Pairing of 15 active electrons in shells of a spherical metal cluster: quasi-spin bounds

Above three frozen levels, the model keeps four levels (2s, 1f, 2p, 1g) at ε = 0, 1, 2.1, 2.8 (in model units), with room for 1, 7, 3, 9 time-reversed pairs. Of the 15 electrons, one in 1f stays unpaired (seniority 1), and its fixed energy 1 is left out. With p_j pairs in level j, and S₊ = Σ S_j₊ creating a pair in any state,
H = 2 p₂ + 4.2 p₃ + 5.6 p₄ − G S₊S₋, G = 0.15.
Bound the lowest energy E in this sector.

Bounds are rounded outwards (lower ones down, upper ones up), and the terms that go into them to the safe side. Gaps come from the printed numbers, unless stated otherwise.

Blocking leaves Ω = 1, 6, 3, 9 places for 7 pairs. The levels are quasi-spins 1/2, 3, 3/2, 9/2, with S_j₊S_j₋ = p_j(Ω_j − p_j + 1). The Fermi sea p = (1, 6, 0, 0) gives E ≤ 12 − 0.15·(1·1 + 6·1) = 10.95. The total quasi-spin is ≤ 19/2, so its Casimir gives S₊S₋ ≤ 7·13 = 91 and E ≥ 12 − 0.15·91 = −1.65. The state φ that attains 91 fills each level to 7/19, and has energy (7/19)·75 − 13.65 ≤ 13.982.

Pair vibrations (RPA). Close the lowest two levels, with seven pairs and energy 12. Let b = S_j₋/√Ω_j above and S_j₊/√Ω_j below. Then b†b is at most the number of excitations and [b, b†] ≤ 1, so Bogoliubov's sum of squares for true bosons, if stable, still bounds H from below. Give the bosons the coupling 0.082, and bound the other 0.068 of G by the Casimir. The modes solve
1/z + 6/(z − 2) + 3/(4.2 − z) + 9/(5.6 − z) = 1/0.082.
At z = 3.0425 the left side is at most 0.3287 + 5.7554 + 2.5918 + 3.5191 < 1/0.082, so this chemical potential is stable, and the roots below that are ≤ 0.0772 and 3.0425. Their shifts from the closed levels give the zero-point energy, so E ≥ 12 − (0.0772 − 0) − (3.0425 − 2) − 0.068·91 ≥ 4.692.

Cauchy–Schwarz. Here the hole ordering S₊S₋ = S₋S₊ − 5 does better. With weights w = 0.04, 0.33, 0.21, 0.42 of sum 1, S₋S₊ ≤ Σ S_j₋S_j₊/w_j, so H ≥ Σ f_j(p_j) + 0.75 with convex f_j:
f₁ = −(0.15/0.04)(p + 1)(1 − p), increments 3.750
f₂ = 2 p − (0.15/0.33)(p + 1)(6 − p), increments 0.182, 1.091, 2.000, 2.909, 3.818, 4.727
f₃ = 4.2 p − (0.15/0.21)(p + 1)(3 − p), increments 3.486, 4.914, 6.343
f₄ = 5.6 p − (0.15/0.42)(p + 1)(9 − p), increments 3.100, 3.814, 4.529, 5.243, …, 8.814
The 7 smallest increments end at 3.750 (next: 3.814) and give p = (1, 4, 1, 1), so E ≥ 0 + 3.4545 + 1.3428 − 0.1143 + 0.75 ≥ 5.433.

Barta. No off-diagonal element of H is positive, so E is at least the least local energy Hψ/ψ of any ψ > 0. With the amplitude Π x_j^p_j on each placement of the 7 pairs, Hψ/ψ = Σ 2ε_j p_j − G[7 + (Σ p_j/x_j)(Σ (Ω_j − p_j) x_j)]. For x = 1, 0.85, 0.34, 0.26, the five lowest of the 47 fillings p and the highest are
(1, 6, 0, 0): 12 − 0.15·(7 + 8.0589·3.36) ≥ 6.888
(1, 0, 3, 3): 29.4 − 0.15·(7 + 21.362·6.66) ≥ 7.009
(0, 0, 3, 4): 35 − 0.15·(7 + 24.2082·7.4) ≥ 7.078
(0, 0, 2, 5): 36.4 − 0.15·(7 + 25.11313·7.48) ≥ 7.173
(1, 0, 2, 4): 30.8 − 0.15·(7 + 22.267·6.74) ≥ 7.238
(0, 4, 0, 3): 24.8 − 0.15·(7 + 16.2444·5.28) ≥ 10.884
So E ≥ 6.888.

Two-level pieces. Write H as a sum of three pieces, each with one step of the spectrum and a share of G, so that E is at least the sum of their minima. With q pairs above level k, a piece is tridiagonal in q, for two quasi-spins that Perron–Frobenius makes maximal.
k | piece | quasi-spins | q | lowest ≥
1 | 2 q − 0.0015 S₊S₋ | 1/2, 9 | 6 to 7 | 11.8814
2 | 2.2 q − 0.0975 S₊S₋ | 7/2, 6 | 0 to 7 | −2.1826
3 | 1.4 q − 0.051 S₊S₋ | 5, 9/2 | 0 to 7 | −2.1238
Piece 1 has diagonal (11.8815, 13.874) and off-diagonal −0.0015·(√84). Shifted by −11.8814, its pivots are 0.000100, 0.10 > 0.
Piece 2 has diagonal (−0.6825, −0.14, 0.7925, 2.115, 3.8275, 5.93, 8.4225, 11.305) and off-diagonal −0.0975·(√84, √264, √450, 24, √600, √504, √294). Shifted by 2.1826, its pivots are 1.50, 1.51, 1.31, 1.04, 0.748, 0.485, 0.731, 9.7 > 0.
Piece 3 has diagonal (−1.428, −0.589, 0.454, 1.701, 3.152, 4.807, 6.666, 8.729) and off-diagonal −0.051·(√252, √480, √630, √672, √600, √432, √210). Shifted by 2.1238, its pivots are 0.696, 0.593, 0.472, 0.351, 0.293, 1.61, 8.09, 11 > 0.
Summing all three, E ≥ 7.575.

The projected BCS state (S₁₊ + 0.54 S₂₊ + 0.2 S₃₊ + 0.12 S₄₊)⁷|blocked⟩/7! has a squared norm of about 0.00855, the t⁷ coefficient of (1 + t) (1 + 0.2916 t)⁶ (1 + 0.04 t)³ (1 + 0.0144 t)⁹. It has ⟨p⟩ ≈ 0.913, 4.45, 0.735, 0.899 and, from unrounded values, Σ 2ε_j⟨p_j⟩ ≤ 17.02847 and ⟨S₊S₋⟩ ≥ 56.44852, so E ≤ 17.02847 − 0.15·56.44852 ≤ 8.5612. Barta's least and greatest local energies Hψ/ψ for a converged ψ > 0 (47 components, 10 ms) give 8.5282 ≤ E ≤ 8.5283, with ⟨p⟩ ≈ 0.912, 4.46, 0.698, 0.931. That upper bound is a gain of 2.4217 on the sea, of which this projected state misses 1.4%.

The column G = 0.15 gives the gap from each lower bound above to 8.5283, as a share of that gain. The other two use their own gains, and retuned, unrounded bounds.
method | G = 0.0375 | G = 0.15 | G = 0.6 | time
Casimir | 6868% | 420% | 39% | <1 ms
bosons | 4.4% | 158% | 22% | 80 ms
Cauchy–Schwarz | 492% | 128% | 35% | 60 ms
Barta | 458% | 68% | 1.7% | 20 ms
two-level pieces | 72% | 39% | 1.8% | 30 ms